The lowest G° level of four bosons on a centre of charge 18, by projecting the repulsion

Four identical spinless bosons of unit mass and charge −1 move around a fixed charge Z = 18. In the continuum and in atomic units, H = Σᵢ(pᵢ²/2 − 18/rᵢ) + Σᵢ<ⱼ 1/rᵢⱼ. The sector G° has L = 4 and odd parity, with multiplets at E₁ ≤ E₂ ≤ …. Enclose E₁.

Bounds and ranges are rounded outwards (lower ends down, upper ends up), with the blocks' levels rounded down. The shares kept and each step's gap come from the printed numbers.

Without repulsion the orbitals lie at −162/n², and G° begins with 1s²2p5g at −370.98; 1s²2p6g at −369. So E₁ ≥ −370.98. As Z → ∞ the lowest level becomes 1s²2p5g. The hydrogenic Slater integrals of 1s²2p5g, in units of Z, are F⁰ = 5/8 for 1s²; F⁰ = 59/243, G¹ = 112/2187 for 1s2p; F⁰ = 0.04000, G⁴ = 325/3265173504 for 1s5g; F⁰ = 0.03999, F² = 0.002634, G³ = 1.267×10⁻⁴, G⁵ = 8.897×10⁻⁵ for 2p5g.

For a projector P on pair functions, Cauchy–Schwarz gives 1/r₁₂ ≥ P(P r₁₂ P)⁻¹P (Bazley). With a single function this replaces ⟨1/r₁₂⟩ by 1/⟨r₁₂⟩. At Z = 18 the six pairs of 1s²2p5g G° are:
pair | number | ⟨1/r₁₂⟩ | ⟨r₁₂⟩ | share kept
1s² S | 1 | F⁰ = 11.25 | 0.1215 | 73%
1s2p P° | 2 | F⁰ + G¹/3 = 4.678 | 0.2838 | 75%
1s5g G | 2 | F⁰ + G⁴/9 = 0.7200 | 1.530 | 91%
2p5g G° | 1 | F⁰ − F²/5 − G³/21 + G⁵/33 = 0.7103 | 1.554 | 91%
Summed over pairs, that keeps 17.2 of a repulsion of 22.8.

Let P cover all pairs from 1s, 2p, 5g, so that a boson outside this set feels no repulsion. Lower all omitted orbitals of each l to the first of them, written for instance ≥6g (Fox). This comparison Hamiltonian splits into blocks. The inner block, with all four in the set, has eight states, starting at −353.724. The others have infinitely degenerate levels. Here are the lowest few, one for each symmetry of the core, which is named by its largest component:
1s²2p P° + ≥6g: −349.194 − 162/36 ≥ −353.694
1s² S + ≥3d, ≥4f: −315.741 − 162/9 − 162/16 ≥ −343.866
1s²5g G + ≥3p: −320.914 − 162/9 ≥ −338.914
No such block undercuts −353.724, so E₁ ≥ −353.724.

Next we add hydrogenic shells or compact orbitals r^(l+j) exp(−36r), j = 0, 1, …, whose one-boson levels are also replaced by lower bounds. Compact (1,1) means one s and one p in all. At each step E₁ lies above the lesser of the two block columns, and below full CI in the same orbitals, all verified in interval arithmetic. Gaps are relative to 21.859, the best CI energy's rise above −370.98, and times leave out the integrals and the other moves.
step | added | states | inner block's lowest level | lowest other block | CI | gap | seconds | other moves tried, and their gaps
1 | 1s, 2p, 5g | 8 | −353.724 | P° + ≥6g at −353.694 | −348.226 | 25% | 0.06 | –
2 | compact (1,1) | 30 | −351.317 | P° + ≥6g at −351.286 | −348.341 | 14% | 0.02 | 3p, 6g: 21%
3 | compact (2,2,1) | 178 | −350.394 | P° + ≥6g at −350.363 | −348.520 | 8.6% | 0.08 | 3p, 6g: 10%
4 | 3p, 6g | 708 | −350.155 | P° + ≥7g at −348.933 | −348.945 | 5.5% | 0.09 | compact (3,3,2,1): 5.8%
5 | compact (3,3,2,1) | 3068 | −349.754 | P° + ≥7g at −348.531 | −349.028 | 3.3% | 0.9 | 4p, 7g: 5.0%
6 | compact (5,4,3,2) | 9526 | −349.572 | P° + ≥7g at −348.349 | −349.077 | 2.3% | 1.0 | 4p, 7g: 2.9%
7 | compact (7,6,5,4,3) | 92708 | −349.395 | P° + ≥7g at −348.172 | −349.121 | 1.3% | 12 | 4p, 7g: 2.0%
Thus −349.395 ≤ E₁ ≤ −349.121, from step 7.

These diagnostics are uncertified, and use unrounded values. The last CI state's repulsion of 20.9 comes mainly from the pair symmetries below. The fourth column is the share that the projection misses in each step's own CI state. The last is how far the lowest inner level, whichever state that then is, falls if this symmetry's repulsion is dropped.
symmetry | pairs | repulsion | missed at steps 1–7 | fall
S | 1.00 | 10.9 | 27%, 6.6%, 3.3%, 3.3%, 2.4%, 1.9%, 1.3% | 11.0
P° | 2.00 | 8.20 | 25%, 15%, 6.9%, 5.0%, 2.3%, 1.5%, 0.69% | 8.69
G | 2.00 | 1.20 | 9.2%, 9.2%, 9.2%, 1.5%, 1.6%, 1.6%, 1.5% | 1.29
G° | 1.00 | 0.593 | 9.4%, 9.4%, 9.4%, 2.2%, 2.2%, 2.2%, 2.2% | 0.615
In all 0.23 is missed, 62% of it in S pairs, against a last gap of 0.274. Traces aside, the CI state (in brackets, the inner block's) has 2.000 (2.000) s, 1.000 (1.000) p and 1.000 (1.000) g bosons, and in unscreened orbitals it includes 88.4% (91.5%) 1s²2p5g, 9.6% (6.4%) 1s²2p6g and 1.3% (1.3%) 1s²3p5g.

A core with L = 0 and even parity can't couple with a free boson to G°. The G° continuum starts at the lowest P° level of three bosons, which a separate calculation puts in [−344.65, −344.64]. So E₁ is bound by 4.47 to 4.76. With the inner block's next level in place of its lowest, the lower bound on E₂ first clears −349.121 at step 4, with −348.933, and reaches −348.172 at step 7, which proves E₂ − E₁ ≥ 0.949.

Beyond first order, Δ = E₁ + (229/200)Z² − 1.26420Z lies in [−1.171, −0.896]. Projection and CI at other charges give:
Z = 6 (1s, 2p–3p, 3d–4d, 5g–9g + 14 compact): E₁ in [−34.647, −34.528], Δ in [−1.013, −0.893]
Z = 10 (1s, 2p–4p, 5g–9g + 14 compact): E₁ in [−102.980, −102.750], Δ in [−1.122, −0.892]